Certified bond orders and charges of a six-site cluster with eight bonds in the Hubbard model

The six sites have one orbital each, and the eight bonds are 1–2–3–4–5, 1–5, 1–6, 2–6 and 3–6. The Hamiltonian is H = −t Σ hᵢⱼ + U Σ nᵢ↑nᵢ↓, where hᵢⱼ = Σσ (c†ᵢσ cⱼσ + h.c.) hops along a bond. Here t = −1 and U = 8, so energies are in units of |t|.

Consider the lowest state of this finite lattice model with six electrons and total spin S = Sᶻ = 0, or the equal mixture if there are several. We bound its expectation values of 11 local operators X, such as h₁₂, n₂, n₁↑n₁↓ and S₂·S₆. A bond's order is ⟨hᵢⱼ⟩/2.

Bounds are rounded outwards (lower ones down, upper ones up, after a tiny safety margin that can shift even round values). Ratios and percentages come from the printed numbers.

The one-electron levels are −1.791, −1.618, −1, 0.618, 1 and 2.791, so six free electrons close a shell below a gap of 1.618. Site by site, the frontier orbitals are (0, 0.71, 0, 0, 0, −0.71) at −1 and (0.60, 0, −0.60, −0.37, 0.37, 0) at 0.618. A Lanczos vector of spin 0 over 400 determinants shows that the lowest singlet has ⟨H⟩ ≤ −2.1199, against −1.4936 for the best determinant found, a correlation energy of 0.6263. So that singlet's ⟨X⟩ lies between the least and greatest values over all moments that obey its ceiling on ⟨H⟩, make ⟨A†B⟩ a positive semidefinite matrix, and have ⟨A†Z⟩ = 0 for Z = Σnᵢ − 6 and the total Sᶻ and S⁺. They are also invariant under spin rotations and the four permutations of the sites that preserve H. A and B run over 1, cᵢσ, nᵢ, nᵢ↑nᵢ↓, cᵢ↑cᵢ↓ and the spins Sᵢ and the families below, together with adjoints, spin-rotated images and i ↔ j.

level | added | moments | ⟨H⟩ ≥ | room under the ceiling | room/correlation energy | seconds for all X
1 | nᵢ↓cᵢ↑ on the 6 sites | 70 | −3.2303 | 1.1104 | 177% | 1
2 | Sᶻᵢcⱼ↑ + S⁻ᵢcⱼ↓ on the 8 bonds; Sᶻᵢcₖ↑ + S⁻ᵢcₖ↓ on the 7 pairs i, k two bonds apart | 218 | −2.2846 | 0.1647 | 26% | 2.8
3 | S⁺ᵢcⱼ↓ on the 8 bonds; nᵢcⱼ↑ on the 8 bonds; Sᵢ×Sⱼ on the 8 bonds; c†ᵢσ cⱼσ′ and cᵢσ cⱼσ′ on the 8 bonds | 381 | −2.2608 | 0.1409 | 22% | 8.6
4 | stationarity conditions, ⟨[H, A†B]⟩ = 0, true of any eigenstate, for A and B of the form cᵢ↑ or nᵢ↓cᵢ↑ | 390 | −2.2586 | 0.1387 | 22% | 8.6

Each end of each interval on ⟨X⟩ has its own verified certificate.

X | free electrons | level 1 | level 2 | level 3 | level 4 | symmetry-averaged trial state
h₁₂ | −0.873 | [−0.97, −0.08] | [−0.68, −0.18] | [−0.675, −0.196] | [−0.614, −0.233] | −0.265
h₁₅ | −1.331 | [−1.49, 0.16] | [−1.12, −0.23] | [−1.080, −0.240] | [−0.945, −0.283] | −0.840
h₂₆ | −1.375 | [−1.65, 0.54] | [−1.23, 0.00] | [−1.180, −0.005] | [−0.965, −0.027] | −0.916
h₄₅ | −1.291 | [−1.75, 0.53] | [−1.19, −0.19] | [−1.160, −0.213] | [−0.952, −0.278] | −0.500
h₁₂ − h₂₆ | 0.502 | [−1.25, 1.34] | [−0.62, 0.94] | [−0.611, 0.896] | [−0.568, 0.707] | 0.651
n₁ | 0.886 | [0.81, 1.19] | [0.927, 1.065] | [0.936, 1.059] | [0.971, 1.023] | 0.983
n₂ | 1.313 | [0.83, 1.16] | [0.941, 1.071] | [0.948, 1.064] | [0.973, 1.041] | 1.025
n₁↑n₁↓ | 0.196 | [−0.01, 0.21] | [0.009, 0.096] | [0.012, 0.091] | [0.025, 0.069] | 0.033
n₂↑n₂↓ | 0.431 | [−0.01, 0.21] | [0.009, 0.109] | [0.011, 0.103] | [0.023, 0.079] | 0.057
S₁·S₂ | −0.071 | [−0.74, 0.19] | [−0.46, 0.01] | [−0.450, 0.002] | [−0.446, 0.001] | −0.007
S₂·S₆ | −0.177 | [−0.75, 0.75] | [−0.70, 0.23] | [−0.689, 0.221] | [−0.670, 0.217] | −0.658

Level 2 proves that the interaction lowers ⟨n₁↑n₁↓⟩. No level proves that ⟨h₁₂⟩ > ⟨h₂₆⟩ or that the interaction lowers ⟨S₂·S₆⟩, as in the trial state. Subtracting level 4's intervals of h₁₂ and h₂₆ would give [−0.587, 0.732], 1.03 times as wide as bounding the difference itself. Stationarity narrows the intervals by 1% for S₁·S₂ up to 58% for n₁.

A worse trial state raises the ceiling. At level 3 the interval for h₂₆ then grows like this:

ceiling raised by | room | interval | width/√room
0 | 0.1409 | [−1.180, −0.005] | 3.1
0.1 | 0.2409 | [−1.322, 0.066] | 2.8
0.4 | 0.5409 | [−1.566, 0.240] | 2.5
2 | 2.1409 | [−1.963, 1.005] | 2.0

From the first row to the third, the width goes as the room to the power 0.32.